Testing the harmonic approximation for a quadratic-plus-cubic potential in three dimensions

A particle in three dimensions has H = −∇² + V with V = r³ + 9r² (ħ²/2m = 1). E₀ is its lowest energy with angular momentum ℓ = 3. Let C be the estimate of E₀ from the harmonic approximation at the minimum of V. Prove or refute the claim E₀ ≥ C.

Bounds are rounded outwards (lower ones down, upper ones up). Gaps and percentages come from the rounded numbers as printed.

Writing ψ = r³Yf(r), with Y a spherical harmonic, makes f a radial function in 9 dimensions, with ∇²f = f″ + 8f′/r and weight r⁸.

V is least at r = 0, where V ≈ 9r², a 9-dimensional oscillator. So C = 9·3 = 27.

For real W(r), integrating ‖f′ + Wf‖² by parts gives H = A†A + U, with A = d/dr + W and U = V + div W − W², where div W = W′ + 8W/r (it is enough to treat f that vanish near r = 0). As A†A ≥ 0, E₀ ≥ inf U, and a number lies under U if the difference can be written with no negative term. With W = ar, U = r³ + (9 − a²)r² + 9a, and inf U is largest near a = 3.28. For W = 13r/4,
  div W = 117/4 and W² = 169r²/16
  U = r³ − 25r²/16 + 117/4
  U − 86/3 = r³ − 25r²/16 + 7/12 = r(r − 1)² + (7/16)(r − 8/7)² + 1/84 ≥ 0
so E₀ ≥ 86/3 > 28.6666. That exceeds C, so the claim is true here.

Upper bound. The mean energy of any trial state is at least E₀. The state f = e^(−a²r²/2) has ⟨rⁿ⁺²⟩/⟨rⁿ⟩ = (n + 9)/(2a²) and ⟨r⟩ = 128/(35√π·a), and kinetic energy 9a²/2. So ⟨H⟩ = 9a²/2 + 128/(7√π·a³) + 81/(2a²), which has a minimum near a = 1.82, and a = 29/16 gives E₀ ≤ 7569/512 + 524288/(170723√π) + 10368/841 < 28.8441.

So 28.6666 ≤ E₀ ≤ 28.8441, a gap of 0.62% of the height above the bottom of the well. Numerically (uncertified) E₀ ≈ 28.84242. On the same scale the lower bound misses it by 0.61%, and the upper by 0.0058%. C = 27 lies below the numerical E₀ by 6.4% of that scale.